Electrons at fillings 1/6, 1/3 and 3/7 of graphene's N = 2 Landau level, near a weaker dielectric

Spin-polarized electrons on the infinite plane are confined to graphene's N = 2 Landau level, with ν particles per flux quantum. Lengths are in magnetic lengths ℓ, and energies in e²/ℓ. A half-space with 0.25 times the host's permittivity begins at distance 3, which gives each unit charge an image 0.6. The pair potential is v(r) = 1/r + 0.6/√(r² + 36), with transform v̂(k) = 2π(1 + 0.6 exp(−6k))/k. The level's form factor is F = 1 − (3/4)x + (1/16)x², with x = k². We bound ε, the least interaction energy per particle less the uniform mean field, in this projected model.

Bounds are rounded outwards: lower ones and their terms down, and upper ones (the trial states' energies) up. Gaps and percentages come from the printed numbers.

The guiding centres Rⱼ have a structure factor s = ⟨|Σⱼ exp(ik·Rⱼ)|²⟩/N ≥ 0, averaged over angles and without the mean density's peak. Write x = k² and [f] = ∫s f exp(−x/2) dx. A particle has on average aₘ = 2ν − 2(−1)ᵐ + [Lₘ] ≥ 0 partners of relative angular momentum m, with Laguerre's Lₘ(x). The statistics make aₘ = 0 for even m. With U = (1 − (3/4)x + (1/16)x²)² v̂/(4π), ε = ε₀ + [U]/2, where ε₀ = −½∫U exp(−x/2) dx = −0.40048, rounded down. Since s ≥ 0, any W ≤ U has [W] ≤ [U]. A certificate is a W whose moment the constraints bound from below. Interval arithmetic proves each inequality for all x > 0.

Those are the pair constraints. For three-fermion operators O, ⟨O†O + OO†⟩ ≥ 0 gives matrix conditions on the same unknowns. T2 is for a pair with odd m and a hole with angular momentum j about it, up to some m + j. Its diagonal is aₘ/4 + [ψ] ≥ 1, where ψ = 2(i!/(i + l)!) xˡ Lᵢ⁽ˡ⁾(x)² exp(−x/2), i = min(m, j) and l = |m − j|. T1 is for three particles, up to some total angular momentum, and starts with 3a₁ + a₃ ≥ 16 − 16/(3ν).

ν = 1/6.
W = 0.1382L₀ + 0.0467L₁ + 0.0759L₂ + 0.0602L₃ + 0.0308L₄ + 0.0074L₅ = 0.3592 − 0.5393x + 0.5153x²/2 − 0.2574x³/6 + 0.0678x⁴/24 − 0.0074x⁵/120 ≤ U

x | 0.5 | 1 | 1.4 | 2 | 5.3 | 7 | 13.3
U | 0.2927 | 0.0489 | 0.0022 | 0.0221 | 0.3229 | 0.2665 | 0.5935
W | 0.1488 | 0.0374 | 0.0020 | 0.0112 | 0.3226 | 0.2406 | 0.5655

So [W] = 0.2612 − 0.7184ν + 0.0467a₁ + 0.0602a₃ + 0.0074a₅, and ε ≥ −0.40048 + 0.07073 = −0.32975.

ν = 1/3.
W = 0.0699L₀ + 0.0452L₂ + 0.04L₃ + 0.0205L₄ + 0.0028L₅ = 0.1784 − 0.3064x + 0.3162x²/2 − 0.15x³/6 + 0.0345x⁴/24 − 0.0028x⁵/120 ≤ U

x | 0.5 | 1 | 1.7 | 4 | 7 | 10 | 16.3
U | 0.2927 | 0.0489 | 0.0034 | 0.2500 | 0.2665 | 0.0099 | 3.585
W | 0.0617 | 0.0065 | 0.0033 | 0.2265 | 0.2648 | −0.0339 | 3.548

So [W] = 0.1856 − 0.3568ν + 0.04a₃ + 0.0028a₅, and ε ≥ −0.40048 + 0.03333 = −0.36715.

ν = 3/7.
W = 0.064L₀ + 0.042L₂ + 0.036L₃ + 0.018L₄ + 0.002L₅ = 0.162 − 0.274x + 0.278x²/2 − 0.128x³/6 + 0.028x⁴/24 − 0.002x⁵/120 ≤ U

x | 0.5 | 1 | 1.7 | 4 | 8 | 19.3
U | 0.2927 | 0.0489 | 0.0034 | 0.2500 | 0.1768 | 10.94
W | 0.0572 | 0.0068 | 0.0026 | 0.2063 | 0.1759 | 10.53

So [W] = 0.172 − 0.324ν + 0.036a₃ + 0.002a₅, and ε ≥ −0.40048 + 0.01657 = −0.38391.

Upper bounds come from Hartree–Fock states. Uniform occupation gives νε₀, and each density wave adds its direct energy less its exchange.

State | ν = 1/6 | ν = 1/3 | ν = 3/7
uniform occupation | −0.0667 | −0.1334 | −0.1716
stripes | −0.2632 (period 5.9) | −0.3129 (period 5.5) | −0.3314 (period 5.6)
triangular Wigner crystal | −0.3048 | −0.3099 | −0.3106
triangular crystal of 2-particle bubbles | −0.2506 | −0.3310 | −0.3375
triangular crystal of 3-particle bubbles | −0.1671 | −0.3050 | −0.3322
triangular crystal of 4-particle bubbles | – | −0.2671 | −0.3145

Optimized lower bounds follow, first from the pair constraints up to a given m, and last with one group of them left out.

Constraints | ν = 1/6 | ν = 1/3 | ν = 3/7 | Time
s ≥ 0 alone | −0.4005 | −0.4005 | −0.4005 | –
m ≤ 1 | −0.4005 | −0.4005 | −0.4005 | 0.05 s
m ≤ 3 | −0.3739 | −0.3894 | −0.3960 | 0.05 s
m ≤ 5 | −0.3294 | −0.3669 | −0.3833 | 0.06 s
m ≤ 7 | −0.3232 | −0.3667 | −0.3815 | 0.08 s
m ≤ 11 | −0.3222 | −0.3663 | −0.3813 | 0.09 s
m ≤ 15 | −0.3221 | −0.3660 | −0.3810 | 0.2 s
m ≤ 19 | −0.3219 | −0.3657 | −0.3808 | 0.1 s
pairs and T1 to 15 | −0.3219 | −0.3657 | −0.3769 | 0.2 s
pairs and T2 to 4 | −0.3219 | −0.3657 | −0.3805 | 0.2 s
pairs and T2 to 10 | −0.3218 | −0.3614 | −0.3705 | 0.3 s
pairs and T1 to 15 and T2 to 16 | −0.3214 | −0.3573 | −0.3672 | 1.7 s
m ≤ 19 without the statistics' zeros | −0.3220 | −0.3667 | −0.3832 | –
m ≤ 19 without aₘ ≥ 0 | −0.3981 | −0.3986 | −0.3989 | –

With gaps relative to the best trial state's gain over uniform occupation:
At ν = 1/6, −0.3214 ≤ ε ≤ −0.3048 (7.0%); T1 and T2 close 2.9% of the gap that pairs leave.
At ν = 1/3, −0.3573 ≤ ε ≤ −0.3310 (13%); T1 and T2 close 24% of the gap that pairs leave.
At ν = 3/7, −0.3672 ≤ ε ≤ −0.3375 (18%); T1 and T2 close 31% of the gap that pairs leave.

The first amplitudes at the relaxations' optima are uncertified, and 0 means under 0.0005.

m | 1 | 3 | 5 | 7
pseudopotential Vₘ | 0.486 | 0.427 | 0.320 | 0.271
ν = 1/6: aₘ with pair constraints | 0 | 0 | 0 | 0
with T1 and T2 | 0 | 0 | 0 | 0
in the best trial state | 0.002 | 0.05 | 0.29 | 0.81
ν = 1/3: aₘ with pair constraints | 0.83 | 0 | 0.11 | 5.61
with T1 and T2 | 0.84 | 0 | 1.69 | 1.55
in the best trial state | 1.04 | 0.37 | 1.08 | 1.63
ν = 3/7: aₘ with pair constraints | 1.40 | 0 | 1.65 | 4.86
with T1 and T2 | 1.37 | 0.28 | 2.58 | 1.58
in the best trial state | 1.21 | 1.09 | 1.88 | 2.22